A Lovász matrix for eight Majorana fermions with seven couplings

The γᵢ are Hermitian, with γᵢγⱼ + γⱼγᵢ = 2δᵢⱼ, and act on 16 states, of both fermion parities. A string is a Hermitian product such as iγ₁γ₂, and squares to 1. Enclose the lowest eigenvalue E₀ of
  (a) H = −iγ₄γ₇ − γ₁γ₂γ₃γ₆ + 2γ₁γ₂γ₄γ₇ + γ₂γ₃γ₇γ₈ + γ₂γ₄γ₅γ₈ + 2γ₃γ₄γ₆γ₇ + 2γ₄γ₅γ₆γ₇
  (b) H = −iγ₄γ₇ − 2γ₁γ₂γ₃γ₆ − 2γ₁γ₂γ₄γ₇ − 3γ₂γ₃γ₇γ₈ − 2γ₂γ₄γ₅γ₈ − 2γ₃γ₄γ₆γ₇ + 3γ₄γ₅γ₆γ₇

Bounds are rounded outwards (lower ones down, upper ones up). Percentages come from the rounded numbers as printed.

(a) These terms anticommute:
  iγ₄γ₇ with γ₂γ₃γ₇γ₈, γ₂γ₄γ₅γ₈
  γ₁γ₂γ₃γ₆ with γ₂γ₄γ₅γ₈, γ₄γ₅γ₆γ₇
  γ₂γ₃γ₇γ₈ with γ₄γ₅γ₆γ₇
  γ₂γ₄γ₅γ₈ with γ₃γ₄γ₆γ₇
  γ₃γ₄γ₆γ₇ with γ₄γ₅γ₆γ₇
On any set of mutually anticommuting strings P, Σ⟨P⟩² ≤ 1, because the operator Σ⟨P⟩P has the mean Σ⟨P⟩² and squares to that same number. These inequalities can be added with weights. The weighted sets
  3 × {γ₁γ₂γ₄γ₇}
  4 × {γ₃γ₄γ₆γ₇, γ₄γ₅γ₆γ₇}
  2 × {γ₁γ₂γ₃γ₆, γ₂γ₄γ₅γ₈}
  2 × {iγ₄γ₇, γ₂γ₃γ₇γ₈}
add up to 2⟨iγ₄γ₇⟩² + 2⟨γ₁γ₂γ₃γ₆⟩² + 3⟨γ₁γ₂γ₄γ₇⟩² + 2⟨γ₂γ₃γ₇γ₈⟩² + 2⟨γ₂γ₄γ₅γ₈⟩² + 4⟨γ₃γ₄γ₆γ₇⟩² + 4⟨γ₄γ₅γ₆γ₇⟩² ≤ 11. By Cauchy–Schwarz, with each squared coupling divided by its coefficient in that sum,
  ⟨H⟩² ≤ 11·(1/2 + 1/2 + 4/3 + 1/2 + 1/2 + 4/4 + 4/4) = 176/3,
so E₀ ≥ −4√33/3 ≥ −7.6595.

The strings iγ₄γ₇, γ₂γ₃γ₇γ₈, γ₄γ₅γ₆γ₇, γ₁γ₂γ₃γ₆, γ₂γ₄γ₅γ₈ form an odd cycle in which only neighbours anticommute, so such sets need not be optimal. Write H = Σ hₖPₖ, in the order of H's terms. For a real symmetric N ⪰ 0, the operator Σ NₖₗPₖPₗ is a sum of squares, and the entries of anticommuting pairs drop out of it. With Nₖₗ = −3hₖhₗ for commuting pairs, take N =
  [13, −3, 6, −8, −5, 6, 6]
  [−3, 15, 6, 3, −2, 6, −4]
  [6, 6, 34, −6, −6, −12, −12]
  [−8, 3, −6, 12, −3, −6, 2]
  [−5, −2, −6, −3, 9, 2, −6]
  [6, 6, −12, −6, 2, 23, 7]
  [6, −4, −12, 2, −6, 7, 15]
It is positive semidefinite, since
  xᵀNx = (1/9)(−5x₁ − 2x₂ − 6x₃ − 3x₄ + 9x₅ + 2x₆ − 6x₇)² + (1/99)(−29x₁ + 7x₂ − 24x₃ + 33x₄ − 16x₆)² + (1/99)(8x₁ − 16x₂ − 48x₃ + 25x₆ + 33x₇)² + (2/495)(−8x₁ − 23x₂ + 15x₃ − 40x₆)² + (1/1665)(37x₁ − 68x₂ − 40x₆)² + (30/36223)(89x₂ + 85x₆)² + (22/89)x₆².
All cross terms cancel in 3H² + Σ NₖₗPₖPₗ = 3·16 + 121. So H² ≤ 169/3 and E₀ ≥ −13√3/3 ≥ −7.5056.

For an upper bound, start from the uniform mixture with iγ₁γ₂ = iγ₄γ₇ = 1, iγ₃γ₆ = −1. With c = cos θ and s = sin θ, U = exp(iθG/2) has U†PU = cP + i·sPG if P anticommutes with G. Apply U in turn for
  G = iγ₃γ₅, c₁ = 4/5, s₁ = −3/5
  G = γ₂γ₃γ₄γ₈, c₂ = 12/13, s₂ = 5/13
  G = γ₂γ₅γ₇γ₈, c₃ = 24/25, s₃ = 7/25
Only products of the fixed strings have nonzero means in the starting state, so ⟨iγ₄γ₇⟩ = c₂c₃ = 288/325, ⟨γ₁γ₂γ₃γ₆⟩ = c₁c₃ = 96/125, ⟨γ₁γ₂γ₄γ₇⟩ = −1, ⟨γ₂γ₃γ₇γ₈⟩ = −s₂c₃ = −24/65, ⟨γ₂γ₄γ₅γ₈⟩ = −c₂s₃ = −84/325, ⟨γ₃γ₄γ₆γ₇⟩ = −c₁c₃ = −96/125, ⟨γ₄γ₅γ₆γ₇⟩ = s₁c₂ = −36/65. This gives ⟨H⟩ = −288/325 − 96/125 + 2·(−1) − 24/65 − 84/325 + 2·(−96/125) + 2·(−36/65) ≤ −6.9255.

Hence −7.5056 ≤ E₀ ≤ −6.9255, a gap of 8.4% of the trial energy's depth below the spectrum's mean (at 0). Numerically (uncertified) E₀ ≈ −7.1373, so the lower bound has 63% of the slack.

(b) The weighted sets
  4 × {γ₁γ₂γ₄γ₇}
  4 × {γ₃γ₄γ₆γ₇, γ₄γ₅γ₆γ₇}
  5 × {γ₁γ₂γ₃γ₆, γ₂γ₄γ₅γ₈}
  1 × {γ₂γ₄γ₅γ₈, γ₃γ₄γ₆γ₇}
  3 × {iγ₄γ₇, γ₂γ₃γ₇γ₈}
  5 × {γ₂γ₃γ₇γ₈, γ₄γ₅γ₆γ₇}
add up to 3⟨iγ₄γ₇⟩² + 5⟨γ₁γ₂γ₃γ₆⟩² + 4⟨γ₁γ₂γ₄γ₇⟩² + 8⟨γ₂γ₃γ₇γ₈⟩² + 6⟨γ₂γ₄γ₅γ₈⟩² + 5⟨γ₃γ₄γ₆γ₇⟩² + 9⟨γ₄γ₅γ₆γ₇⟩² ≤ 22. By Cauchy–Schwarz,
  ⟨H⟩² ≤ 22·(1/3 + 4/5 + 4/4 + 9/8 + 4/6 + 4/5 + 9/9) = 2519/20,
so E₀ ≥ −11.2228.

With Nₖₗ = −2hₖhₗ for commuting pairs, take N =
  [9, −4, −4, 9, 4, −4, 6]
  [−4, 26, −8, −12, 7, −8, −1]
  [−4, −8, 36, −12, −8, −8, 12]
  [9, −12, −12, 35, −12, −12, −11]
  [4, 7, −8, −12, 18, 8, 12]
  [−4, −8, −8, −12, 8, 26, −1]
  [6, −1, 12, −11, 12, −1, 20]
It is positive semidefinite, since
  xᵀNx = (1/9)(9x₁ − 4x₂ − 4x₃ + 9x₄ + 4x₅ − 4x₆ + 6x₇)² + (1/26)(−8x₂ − 8x₃ + 26x₄ − 16x₅ − 8x₆ − 17x₇)² + (1/29718)(−278x₂ + 736x₃ − 88x₅ − 278x₆ + 381x₇)² + (4/491109)(−510x₂ + 1289x₃ − 854x₅ − 510x₆)² + (1/291314)(−665x₂ + 226x₅ + 624x₆)² + (1/451209)(−2633x₂ + 2662x₆)² + (423/2662)x₂².
All cross terms cancel in 2H² + Σ NₖₗPₖPₗ = 2·35 + 170. So H² ≤ 120 and E₀ ≥ −2√30 ≥ −10.9545.

For an upper bound, start from the uniform mixture with γ₁γ₂γ₄γ₇ = γ₂γ₄γ₅γ₈ = γ₂γ₃γ₇γ₈ = 1. Apply U in turn for
  G = iγ₁γ₃γ₄γ₅γ₆γ₈, c₁ = 3/5, s₁ = −4/5
  G = iγ₂γ₃γ₄γ₅γ₆γ₈, c₂ = 15/17, s₂ = 8/17
Then ⟨iγ₄γ₇⟩ = 0, ⟨γ₁γ₂γ₃γ₆⟩ = ⟨γ₃γ₄γ₆γ₇⟩ = −s₁c₂ = 12/17, ⟨γ₁γ₂γ₄γ₇⟩ = 1, ⟨γ₂γ₃γ₇γ₈⟩ = c₂ = 15/17, ⟨γ₂γ₄γ₅γ₈⟩ = c₁ = 3/5, ⟨γ₄γ₅γ₆γ₇⟩ = −s₂ = −8/17. This gives ⟨H⟩ = −2·(12/17) − 2 − 3·(15/17) − 2·(3/5) − 2·(12/17) + 3·(−8/17) = −857/85 ≤ −10.0823.

Hence −10.9545 ≤ E₀ ≤ −10.0823, a gap of 8.7% of the trial energy's depth below the spectrum's mean (at 0). Numerically E₀ ≈ −10.3695, so the lower bound has 67% of the slack.